Weighted clusters for the spin-1/2 J–Q model on a 1/2-depleted face-centred cubic lattice, J = (0.2, 1, 1, 0.6), Q = 0.5

Spins 1/2 sit on an infinite face-centred cubic lattice with 1/2 of its sites removed. Its 3D cell has four sites (A1, A2, B1, B2), and B1(0,−1,0) is B1 shifted by (0,−1,0) cells. Each cell's twelve bonds form four symmetry classes:
class 1, J₁ = 0.2: A1–B1, A1–B1(0,−1,0), A1–B2, A1–B2(1,0,0), A2–B1, A2–B1(0,−1,0), A2–B2, A2–B2(1,0,0) (making sheets)
class 2, J₂ = 1: A1–A2(0,0,−1) (making dimers)
class 3, J₃ = 1: A1–A2 (making dimers)
class 4, J₄ = 0.6: B1–B2, B1–B2(1,1,0) (making chains)
H = Σ J Sᵢ·Sⱼ − Q Σ R counts each bond once, with Q = 0.5 and ħ = 1. Each cell has a term R on the rings A1–B1(0,−1,0)–A2–B2 and A1–B1–A2–B2(1,0,0). On a ring 1–2–3–4, R = Π₁₂Π₃₄ + Π₁₄Π₂₃, with the singlet projector Πᵢⱼ = 1/4 − Sᵢ·Sⱼ. Bound the ground-state energy per site, e.

Bounds are rounded outwards (lower ones down, upper ones up). Unless stated otherwise, gaps and percentages come from the printed numbers.

Let c₁, c₂, c₃, c₄ be the means of ⟨S·S⟩ over each class and r that of ⟨R⟩ over the rings. Then e = 0.4 c₁ + 0.25 c₂ + 0.25 c₃ + 0.3 c₄ − 0.25 r. One bond has S·S = −3/4, 1/4 at total spin 0, 1, with levels −0.15, 0.05 in class 1; −0.75, 0.25 in classes 2 and 3; −0.45, 0.15 in class 4. R lies between 0 and 3/2. Term by term, e ≥ −2 × 0.15 − 0.75 − (1/2) × 0.45 = −1.2750.

Any state bounds e from above. These repeat a unit along the given cell vectors, perhaps with commuting or disjoint gates on top, so that interval arithmetic can evaluate them on the infinite lattice.
optimized unit | repeated by | e ≤
four unentangled spins | (1,0,0) (0,1,0) (0,0,1) | −0.2625 + 10⁻⁶
one 14-site and one 6-site cluster | (1,1,−1) (1,0,1) (0,2,1) | −0.3776
one 14-site and one 6-site cluster joined by four 4-site and one 2-site gate | (1,1,−1) (1,0,1) (0,2,1) | −0.3894

For Anderson's cluster bound, spread one cell's total couplings, 1.6 for c₁, 1 for c₂, 1 for c₃, 1.2 for c₄ and −1 for r, over the matching terms in a cluster, to make an operator W. Averaged over its symmetry copies, ⟨W⟩ = 4e in the ground state, so e ≥ λ/4 for its lowest eigenvalue λ. The weights can be tuned, and other terms added with weights that cancel over equivalent places, since neither changes that average. These are five of 38 clusters tried with tuned weights, each the best trade-off of bound and simplicity in its size range, except III, picked as a weaker contrast:
I, a class-1 bond with six of its eight neighbours: A1, B1, A2, B2, B2(1,0,0), B1(0,−1,0), A2(0,0,−1), B2(1,1,0)
II, a tetrahedron with six of its ten neighbours: A1, A2, B1, B2, B1(0,−1,0), B2(1,0,0), A1(0,0,1), A2(0,0,−1), B1(−1,−1,0), B2(1,1,0)
III, a class-2 bond with its ten neighbours: A1, A2(0,0,−1), A2, A1(0,0,−1), B1, B2, B1(0,−1,0), B1(0,0,−1), B2(1,0,0), B2(0,0,−1), B1(0,−1,−1), B2(1,0,−1)
IV, A1 with its six neighbours and six further sites: A1, A2(0,0,−1), A2, A1(0,0,−1), A1(0,0,1), B1, B2, B1(0,−1,0), B2(1,0,0), B1(1,0,0), B2(0,−1,0), B1(−1,−1,0), B2(1,1,0)
V, a class-3 bond with its six neighbours and eight further sites: A1, A2, A1(0,0,1), A2(0,0,−1), A1(0,0,−1), A2(0,0,1), A1(0,0,2), A2(0,0,−2), B1, B2, B1(0,−1,0), B2(1,0,0), B1(1,0,0), B2(0,−1,0), B1(−1,−1,0), B2(1,1,0)

The table has certified lower bounds on e, with the number of free weights in brackets. The gap is from a row's best bound to the best trial state's energy, relative to 0.3582, that state's depth below the infinite-temperature energy −0.03125.
cluster | sites | bonds by class | equal weights | tuned weights | added pair terms | added four-site terms | gap | seconds
I | 8 | 8+1+1+3 | −0.4847 | −0.4600 (10) | −0.4567 (16) | −0.4555 (113) | 18% | 0.7
II | 10 | 8+2+1+4 | −0.4757 | −0.4557 (3) | −0.4557 (4) | −0.4555 (28) | 18% | 0.6
III | 12 | 16+1+2+4 | −0.5150 | −0.5150 (1) | none free | −0.5150 (4) | 35% | 0.5
IV | 13 | 8+2+2+6 | −0.5379 | −0.4436 (4) | −0.4421 (10) | not run | 15% | 1
V | 16 | 8+4+3+6 | −0.5747 | −0.4411 (3) | −0.4371 (8) | not run | 13% | 10
On V, tuned weights close 72% of the gap from −0.5747 and added pair terms 2.2%. The 10 sites of II beat the 12 of III by 0.0595.

Number the sites of IV from 1 to 13. Each row's terms share its weight evenly.
for | terms | equal weight | mean in a ground state of that W | tuned weight
c₁ | 1–6, 1–7, 1–8, 1–9 | 0.8 | −0.318 | 1
c₁ | 3–6, 3–7, 3–8, 3–9 | 0.8 | −0.286 | 0.6
c₂ | 1–2 | 0.5 | −0.193 | 0.7
c₂ | 3–5 | 0.5 | −0.389 | 0.3
c₃ | 1–3 | 0.5 | 0.194 | 0.8
c₃ | 2–4 | 0.5 | −0.699 | 0.2
c₄ | 6–7, 8–9 | 0.4 | 0.149 | 0.7
c₄ | 6–13, 7–12, 8–11, 9–10 | 0.8 | −0.467 | 0.5
r | 1–6–3–9, 1–8–3–7 | −1 | 0.812 | −1
Equal weights let c₃ be −0.699 on 2–4 but 0.194 on the equivalent 1–3. Tuning gives these two terms the weights 0.20 and 0.80, and both means become −0.327 in a mixture of the tuned W's lowest states. For total Sᶻ = 1/2, 3/2, 5/2, 7/2, 9/2, W's lowest levels are −1.7745, −1.7392, −1.6948, −1.4714, −1.2838, and no other sector goes below the least of them. With these rounded weights, interval Cholesky factorization proves W ≥ −1.7745, so e ≥ −0.4437. The table's −0.4436 comes from a separate certificate, with the weights tuned to seven decimals.

That optimum still tells apart operators that the lattice makes equivalent. Added terms equalize the sets (a) and (b) in turn, each the best of up to four tried, using three of the six further free weights.
set | added terms | mean just before its turn | weight
(a) | S·S on 1–4 | 0.153 | −0.25
(a) | S·S on 1–5 | 0.180 | 0.18
(a) | S·S on 2–3 | 0.179 | 0.07
(b) | S·S on 2–10, 2–11, 2–12, 2–13 | −0.048 | 0.22
(b) | S·S on 5–10, 5–11, 5–12, 5–13 | −0.055 | −0.22
The nine earlier weights are now 0.68, 0.92, 0.59, 0.41, 0.91, 0.09, 0.7, 0.5, −1. With this rounding, W ≥ −1.7693, so e ≥ −0.4424, a gain of 0.0013. With unrounded weights, the two steps bring 81% and 19% of the gain. The table's −0.4421 comes from a separate certificate, with all ten free weights tuned to seven decimals.

The best lower bound is the table's entry for V with added pair terms, whose certificate isn't printed. So −0.4371 ≤ e ≤ −0.3894, which is 0.1269 to 0.1746 below the unentangled state's −0.2625. Diagonalizing 20 sites with periods (1,2,0) (1,0,1) (1,−1,−1) gives an uncertified −0.4161.
uncertified mean | optimum of cluster V | best trial state | difference × coefficient in e
c₁ | −0.0603 | −0.0028 | 0.0230
c₂ | −0.4777 | −0.2842 | 0.0484
c₃ | −0.2995 | −0.5816 | −0.0705
c₄ | −0.4323 | −0.4175 | 0.0044
r | 0.3556 | 0.1864 | 0.0423
The last column adds up to 0.0476, which differs from cluster V's gap of 0.0477 owing to rounding.

Retuning cluster IV, without added terms, at other values of Q gives these bounds, beside some of its uncertified means:
Q | e ≥ | r
−0.1 | −0.3794 | 0.11
0.1 | −0.3933 | 0.17
0.3 | −0.4136 | 0.25
0.7 | −0.4866 | 0.50
0.9 | −0.5446 | 0.66
1.3 | −0.7040 | 0.98
Used as a trial state at another Q, the original ground state has energy e + (−0.5 r)(Q − 0.5), which can't be below that row's bound. Since e ≤ −0.3894, Q = 0.9 gives r ≤ (−0.5446 + 0.3894)/(−0.2) ≤ 0.776 and Q = −0.1 gives r ≥ (−0.3794 + 0.3894)/0.3 ≥ 0.033.